Frustrating spins 1/2 on a polyhedron of 10 triangles and 3 quadrilaterals

All 10 sites have spin s = 1/2. H = Σ J Sᵢ·Sⱼ over 21 bonds:
J = 2 on 1–2, 1–4, 1–5, 3–7, 3–8, 6–7, 6–9, 8–10, 9–10
J = 1 on 2–3, 2–6, 3–4, 4–10, 5–6, 5–10
J = x on 2–4, 2–5, 4–5, 7–8, 7–9, 8–9
As x rises from 0, bound the first point x* at which the ground state's total spin changes.

Bounds are rounded outwards (lower ones down, upper ones up), and the intercepts and slopes of the states' lines are rounded up. Percentages come from the printed bounds.

Write H = A + xB. For x ≤ 0, Lieb–Mattis applies to the sublattices {1,3,6,10} and {2,4,5,7,8,9}, of spins 4×1/2 = 2 and 6×1/2 = 3, so S = 1. Let E be the lowest energy with S = 1, and F that of the other 5 sectors. Certified diagonalization (<0.1 s) gives, at x = 0:
S | multiplets | energy ≥ | slope ⟨B⟩ ≤
0 | 42 | −7.653 | 1.298
1 | 90 | −9.135 | 1.365
2 | 75 | −6.919 | 1.352
3 | 35 | −3.357 | 1.445
4 | 9 | 0.999 | 1.501
The one sector left out has energy ≥ 5.999.

Split B into solvable pieces, with S(…) summing spins:
  0.5 S(2,4,5)² ≥ 0.5×(1/2)×(3/2) = 0.375
  0.5 S(7,8,9)² ≥ 0.5×(1/2)×(3/2) = 0.375
Subtract the squares' s(s+1) terms, 3×0.75 = 2.25. So B ≥ 0.375 + 0.375 − 2.25 = −1.5. By Weyl, F ≥ −7.653 − 1.5x while E's state at x = 0 gives E ≤ −9.134 + 1.365x, so x* ≥ 1.481/2.865 ≥ 0.516.

E and F are concave, so they lie above their chords and below their states' lines ⟨A⟩ + x⟨B⟩. The spin holds while one of E's lines is under F's chords, and has changed once one of F's lines is under E's chords. A coarse scan first finds the spin changed at x = 1.5, so start there.
x = 1.5: E ≥ −7.199 with line −8.922 + 1.15x, and F ≥ −7.581 (S = 0) with line −7.186 − 0.262x.
  −8.922 + 1.15x minus F's chord is −1.269 at 0 and 0.384 at 1.5, so x* ≥ 1.5×1.269/1.653 ≥ 1.15.
  −7.186 − 0.262x minus E's chord is 1.949 at 0 and −0.38 at 1.5, so x* ≤ 1.5×1.949/2.329 ≤ 1.26.
x = 1.2: E ≥ −7.559 with line −9.044 + 1.239x, and F ≥ −7.511 (S = 0) with line −7.257 − 0.21x.
  [0, 1.2] is safe: at worst, at 1.2, −7.557 < −7.511.
  −9.044 + 1.239x minus F's chord is −0.0462 at 1.2 and 0.3955 at 1.5, so x* ≥ 1.2 + 0.3×0.0462/0.4417 ≥ 1.2313.
  −7.257 − 0.21x minus E's chord is 0.05 at 1.2 and −0.373 at 1.5, so x* ≤ 1.2 + 0.3×0.05/0.423 ≤ 1.2355.
x = 1.238: E ≥ −7.5118 with line −9.0355 + 1.2309x, and F ≥ −7.5188 (S = 0) with line −7.2518 − 0.2155x.
  −9.0355 + 1.2309x minus F's chord is −0.04742 at 1.2 and 0.0071542 at 1.238, so x* ≥ 1.2 + 0.038×0.04742/0.0545742 ≥ 1.2330.
  −7.2518 − 0.2155x minus E's chord is 0.0486 at 1.2 and −0.006789 at 1.238, so x* ≤ 1.2 + 0.038×0.0486/0.055389 ≤ 1.2334.

So 1.2330 ≤ x* ≤ 1.2334. The width is 0.032% of the lower end, and Weyl's bound reached 42% of that end. To first order in x, S = 0 would cross at (−7.653 + 9.135)/(1.365 − 1.298) ≈ 22.1. Classical spins start to cant near 1.06. Further diagonalization finds a ground state with S = 0 at x = 1.24, 1.5, 2, 3, 5 and 10.